Weighted Anderson clusters for the spin-½ Heisenberg chain of linked squares

Each cell n ∈ ℤ has spins aₙ, bₙ, cₙ and dₙ of length ½ (ħ = 1), and

H = Σₙ [aₙ·bₙ + aₙ·cₙ + bₙ·dₙ + cₙ·dₙ + 0.5 dₙ·aₙ₊₁].

Bound the ground-state energy per cell, e, by sharing each coupling among its copies in a finite cluster, equally and then optimally.

Gaps and percentage ranges come from the printed, rounded bounds, and the ranges are rounded outwards (lower ends down, upper ends up).

If the translates of K add up to H, then e is at least K's lowest level. All bounds are verified and rounded outwards. On the consecutive sites a₁, b₁, c₁, d₁, a₂ (written a₁…a₂), equal shares give

K = a₁·b₁ + a₁·c₁ + b₁·d₁ + c₁·d₁ + (1/2) d₁·a₂.

The sectors of K begin at −2.0465 for total spin ½ (5 multiplets), −0.960 for 3/2 (4) and 1.125 for 5/2 (1). The lowest is a root of 512λ³ + 1600λ² + 1112λ − 37. So e ≥ −2.047.

On a₁…a₃, equal shares give

K = (1/2) (a₁·b₁ + a₂·b₂ + a₁·c₁ + a₂·c₂ + b₁·d₁ + b₂·d₂ + c₁·d₁ + c₂·d₂) + (1/4) (d₁·a₂ + d₂·a₃).

The sectors of K begin at −2.034 for total spin ½ (42 multiplets), −1.573 for 3/2 (48), −0.975 for 5/2 (27), 0.023 for 7/2 (8) and 1.125 for 9/2 (1). So e ≥ −2.034.

The lowest multiplet has ⟨a₁·b₁⟩ = −0.500 and ⟨a₂·b₂⟩ = −0.492; ⟨a₁·c₁⟩ = −0.500 and ⟨a₂·c₂⟩ = −0.492; ⟨b₁·d₁⟩ = −0.494 and ⟨b₂·d₂⟩ = −0.476; ⟨c₁·d₁⟩ = −0.494 and ⟨c₂·d₂⟩ = −0.476; ⟨d₁·a₂⟩ = −0.09 and ⟨d₂·a₃⟩ = −0.20. To first order, moving part of a positive coupling to a copy with a higher mean raises the level. Optimizing and rounding gives

K = 0.05 a₁·b₁ + 0.95 a₂·b₂ + 0.05 a₁·c₁ + 0.95 a₂·c₂ + 0.35 b₁·d₁ + 0.65 b₂·d₂ + 0.35 c₁·d₁ + 0.65 c₂·d₂ + 0.35 d₁·a₂ + 0.15 d₂·a₃.

The sectors of K begin at −2.0220 for total spin ½, −1.955 for 3/2, −1.450 for 5/2, −0.629 for 7/2 and 1.125 for 9/2. So e ≥ −2.0220. This cluster's −2.0217 in the table below uses the shares before rounding.

Matrix-product states of bond dimension χ give e ≤ −1.689 (χ = 2), −2.01981 (χ = 4), −2.02048 (χ = 8) and −2.02049 (χ = 16 to 48). For 14 of the 34 clusters tried, picked by their results, the table has the lower bound with equal shares, that level's total spin, and the bound with optimized shares. A gap is the distance to −2.02049 as a fraction of |e| ≈ 2.02049.

cluster | spins | states | equal shares | total spin | gap | optimized | gap | time
a₁…a₂ | 5 | 32 | −2.047 | ½ | 1.3% | −2.047 | 1.3% | 0.01 s
d₁…a₃ | 6 | 64 | −2.0259 | 1 | 0.27% | −2.0259 | 0.27% | 0.01 s
a₁…c₂ | 7 | 128 | −2.0295 | ½ | 0.45% | −2.0259 | 0.27% | 0.03 s
b₁…a₃ | 8 | 256 | −2.037 | 0 | 0.82% | −2.0259 | 0.27% | 0.03 s
a₁…a₃ | 9 | 512 | −2.034 | ½ | 0.67% | −2.0217 | 0.060% | 0.04 s
b₁…b₃ | 9 | 512 | −2.182 | ½ | 8.0% | −2.0244 | 0.19% | 0.06 s
c₁…c₃ | 9 | 512 | −2.182 | ½ | 8.0% | −2.0244 | 0.19% | 0.06 s
d₁…d₃ | 9 | 512 | −2.034 | ½ | 0.67% | −2.0217 | 0.060% | 0.05 s
b₁…c₃ | 10 | 1024 | −2.0223 | 1 | 0.090% | −2.0215 | 0.050% | 0.05 s
a₁…c₃ | 11 | 2048 | −2.0256 | ½ | 0.25% | −2.02102 | 0.026% | 0.2 s
b₁…a₄ | 12 | 4096 | −2.0263 | 1 | 0.29% | −2.02080 | 0.015% | 0.4 s
a₁…a₄ | 13 | 8192 | −2.0293 | ½ | 0.44% | −2.02073 | 0.012% | 0.4 s
b₁…c₄ | 14 | 16384 | −2.02128 | 0 | 0.039% | −2.02077 | 0.014% | 1 s
d₁…a₅ | 14 | 16384 | −2.0244 | 1 | 0.19% | −2.02064 | 0.0074% | 1 s

So −2.02064 ≤ e ≤ −2.02049. The lower bound comes from the row d₁…a₅, by a separate certificate that is not printed. Optimized, a₁…c₃ already beats the −2.02128 of 14 spins with equal shares. The cluster b₁…b₃, which cuts a₁·b₁, a₁·c₁ on the left and a₃·c₃, b₃·d₃ on the right, leaves an optimized gap of 0.00391, which is 3.2 times the 0.00121 of a₁…a₃, which cuts d₀·a₁ on the left and a₃·b₃, a₃·c₃ on the right. On a₁…c₃ optimizing gains 0.00458. With the rest kept equal, reweighting aₙ·bₙ, aₙ·cₙ, bₙ·dₙ and cₙ·dₙ alone recovers over 99.9% of the unrounded gain; dₙ·aₙ₊₁ alone, under 0.1%.

On d₁…a₅, the rounded shares below, listed from left to right, prove e ≥ −2.02070. This cluster's −2.02064 in the table above uses the shares before rounding. At the optimum, some state of the lowest level gives all copies of a term one mean. The means are uncertified.

term | copies' means at equal shares | new shares | common mean at the optimum | trial state
aₙ·bₙ | −0.49, −0.50, −0.50 | 0.16, 0.51, 0.33 | −0.494 | −0.494
aₙ·cₙ | −0.49, −0.50, −0.50 | 0.16, 0.51, 0.33 | −0.494 | −0.494
bₙ·dₙ | −0.50, −0.50, −0.49 | 0.33, 0.52, 0.15 | −0.494 | −0.494
cₙ·dₙ | −0.50, −0.50, −0.49 | 0.33, 0.51, 0.16 | −0.494 | −0.494
dₙ·aₙ₊₁ | −0.14, −0.06, −0.06, −0.14 | 0.04, 0.21, 0.21, 0.04 | −0.086 | −0.086

The classical energy is −1.125, so fluctuations deepen it by 79.5 to 79.7%. Linear spin-wave theory gives −1.8304, above [−2.02064, −2.02049].

With coupling J on dₙ·aₙ₊₁, the cluster a₁…a₃ has these rounded best shares. The upper bounds use χ ≤ 16.

J | equal-share bound | shares of aₙ·bₙ | aₙ·cₙ | bₙ·dₙ | cₙ·dₙ | dₙ·aₙ₊₁ | e ≥ | e ≤
0.25 | −2.0079 | 0.02, 0.98 | 0.02, 0.98 | 0.34, 0.66 | 0.34, 0.66 | 0.16, 0.09 | −2.00513 | −2.00489
0.75 | −2.080 | 0.05, 0.95 | 0.05, 0.95 | 0.4, 0.6 | 0.4, 0.6 | 0.55, 0.2 | −2.0522 | −2.0481
1 | −2.147 | 0.1, 0.9 | 0.1, 0.9 | 0.5, 0.5 | 0.5, 0.5 | 0.7, 0.3 | −2.100 | −2.088
1.5 | −2.334 | 0.1, 0.9 | 0.1, 0.9 | 0.5, 0.5 | 0.5, 0.5 | 1.2, 0.3 | −2.240 | −2.212